Bounds on the magnetization of the ionic Hubbard model on a chain with triangles, pentagons and four sites per cell at n = 3/4

Spin-½ electrons move on an infinite one-dimensional lattice with sites A, B, C and D in each cell. Each cell's bonds, with the far end's cell offset in brackets, are of five types:
  α: A–C
  β: B–C
  γ: B–D, D–B(1)
  δ: C–C(1)
  ζ: D–D(1)
Coordination numbers are 1 for A, 3 for B, and 4 for C and D.

  H = −Σ_bonds t T_ij + Σ_sites [U d_i + ε n_i],

with T_ij = Σ_σ (c†_iσ c_jσ + h.c.), n_i = n_i↑ + n_i↓ and d_i = n_i↑ n_i↓. Here t = 1 and U = 4; ε = 0.5 on A; ε = −0.5 on B, C and D. There are n = 3/4 electrons per site, or 3 per cell. Let m be twice the total Sᶻ per site, and e(m) the lowest energy per site at that m. How large can m be in a ground state, with and without a field term −b m?

Bounds are rounded outwards (lower ones down, upper ones up), the lines' intercepts down and trial values Φ up. Percentages come from the printed numbers, and the percentage of saturation is rounded up.

Lower bounds come from Anderson's argument. In a symmetry-averaged state equivalent terms have equal means, so one cell of H − μ Σ n_i − 2bSᶻ has the same mean as any cluster operator h with the same total coefficient for each type of term. That mean is at least the lowest level of h over all particle numbers, or the sum of these if several clusters share h. The coefficients are optimized on the sites D0 B1 C1 D1 (I) and A0 B0 C0 C1 (II), and then on C0 D0 A1 B1 C1 D1 C2, there with T_ij and S_i·S_j allowed on further pairs (S_i the spin at i), in 2 s a point. Sites are named by position, so B1 is site B of cell 1. Upper bounds are from matrix-product states of bond dimension up to 56. The gap between the two is given relative to the energy 0.851 that the lowest trial state gains over uncorrelated sites, filled at random so as to minimize just the on-site terms. These have energy −0.375.

At m = 1/12, with sites numbered from 1 as listed, the coefficients on four sites, at μ = 0.77 and b = 0.06, round to
  h on I = −0.48 T_23 − 2(T_12 + T_24)/2 − T_14 + 3.98 d_2 − 0.02 d_3 + 4(d_1 + d_4)/2 − 1.27 n_2 + 0.13 n_3 − 1.27(n_1 + n_4)/2 − 0.1 Sᶻ_2 + 0.02 Sᶻ_3 − 0.12(Sᶻ_1 + Sᶻ_4)/2.
  h on II = −T_13 − 0.52 T_23 − T_34 + 4 d_1 + 0.02 d_2 + 3.41 d_3 + 0.61 d_4 − 0.27 n_1 − 1.19 n_3 − 0.21 n_4 − 0.12 Sᶻ_1 − 0.02 Sᶻ_2 − 0.17 Sᶻ_3 + 0.03 Sᶻ_4.
With 0, 1, 2, … electrons the lowest levels are about 0.00, −2.95, −5.112, −5.111, −5.111, −4.14, −2.73, −0.34, 3.14 on I; 0.00, −2.35, −3.609, −3.626, −3.625, −3.55, −2.61, 0.34, 4.70 on II. The proved minima give e ≥ [−5.1116 − 3.6258 + 0.77 × 3 + 0.06 × 1/3]/4 ≥ −1.602.

At m = 7/12, the coefficients on four sites, at μ = −0.47 and b = 1.86, round to
  h on I = −0.35 T_23 − 2(T_12 + T_24)/2 − T_14 + 3.73 d_2 + 0.41 d_3 + 4(d_1 + d_4)/2 − 0.05 n_2 + 0.13 n_3 − 0.03(n_1 + n_4)/2 − 3.48 Sᶻ_2 − 0.58 Sᶻ_3 − 3.72(Sᶻ_1 + Sᶻ_4)/2.
  h on II = −T_13 − 0.65 T_23 − T_34 + 4 d_1 + 0.27 d_2 + 2.84 d_3 + 0.75 d_4 + 0.97 n_1 + 0.02 n_2 − 0.28 n_3 + 0.12 n_4 − 3.72 Sᶻ_1 − 0.24 Sᶻ_2 − 2.29 Sᶻ_3 − 0.85 Sᶻ_4.
The levels are about 0.00, −3.30, −3.896, −3.895, −3.84, −3.05, −1.62, 2.30, 8.24 on I; 0.00, −2.61, −3.27, −3.429, −3.429, −2.75, −1.50, 2.38, 9.52 on II. The proved minima give e ≥ [−3.8957 − 3.4291 − 0.47 × 3 + 1.86 × 7/3]/4 ≥ −1.099. A separate certificate, not shown, has less rounded coefficients, and its own minima over all particle numbers give −1.098.

The table's other lower bounds, including all those on 7 sites, come from separate certificates that are not shown. Unless stated otherwise, what follows uses the better lower bound in each row. Full polarization is m = 3/4. Each certificate holds at every m, as a line of slope b below e(m).
m | lower bound, 4 sites | lower bound, 7 sites | upper bound | gap | the better bound's line
0 | −1.603 | −1.505 | −1.226 | 33% | −1.505
1/12 | −1.602 | −1.499 | −1.214 | 33% | −1.513 + 0.161m
1/4 | −1.555 | −1.443 | −1.181 | 31% | −1.619 + 0.703m
5/12 | −1.381 | −1.290 | −1.072 | 26% | −1.723 + 1.039m
1/2 | −1.248 | −1.168 | −1.004 | 19% | −2.032 + 1.728m
7/12 | −1.098 | −1.024 | −0.916 | 13% | −2.037 + 1.736m
3/4 | −0.780 | −0.733 | −0.670 | 7.4% | –
At full polarization any large enough b will do, so no line is listed.

Without a field, no line may lie above a trial energy at the ground state's m. Here the state with m = 0 reaches −1.226, so m ≤ (−1.226 + 2.032)/1.728 ≤ 0.47. That is 63% of saturation at most. By convexity and spin reversal e(0) is the minimum, so full polarization costs at least −0.733 + 1.226 = 0.493 and at most −0.670 + 1.505 = 0.835 per site. To beat the state with m = 7/12, saturation needs b ≥ (−0.733 + 0.916)/(1/6) ≥ 1.098.

In a field, m minimizes e − bm. A line a + sm and a trial value Φ of e − bm then require a + (s − b)m ≤ Φ.
  At b = 0.3 the state with m = 1/4 reaches −1.256, so m ≤ (−1.256 + 2.032)/(1.728 − 0.3) ≤ 0.55.
  At b = 0.7 the state with m = 5/12 reaches −1.363, so m ≤ (−1.363 + 2.037)/(1.736 − 0.7) ≤ 0.66.
  At b = 1 the state with m = 1/2 reaches −1.504, so m ≤ (−1.504 + 2.037)/(1.736 − 1) ≤ 0.73.
  At b = 1.4 the state with m = 7/12 reaches −1.732, so m ≥ (−1.732 + 1.513)/(0.161 − 1.4) ≥ 0.17.

Convexity also brackets the field that holds a given m between chords (lower limits under 0.01 are left out):
  m = 1/12: b ≤ (−0.916 + 1.499)/0.5 ≤ 1.17
  m = 1/4: b ≤ (−0.670 + 1.443)/0.5 ≤ 1.55
  m = 5/12: b ≤ (−0.670 + 1.290)/(1/3) ≤ 1.86
  m = 1/2: b ≥ (−1.168 + 1.226)/0.5 ≥ 0.11 and b ≤ (−0.670 + 1.168)/0.25 ≤ 2.00
  m = 7/12: b ≥ (−1.024 + 1.181)/(1/3) ≥ 0.47 and b ≤ (−0.670 + 1.024)/(1/6) ≤ 2.13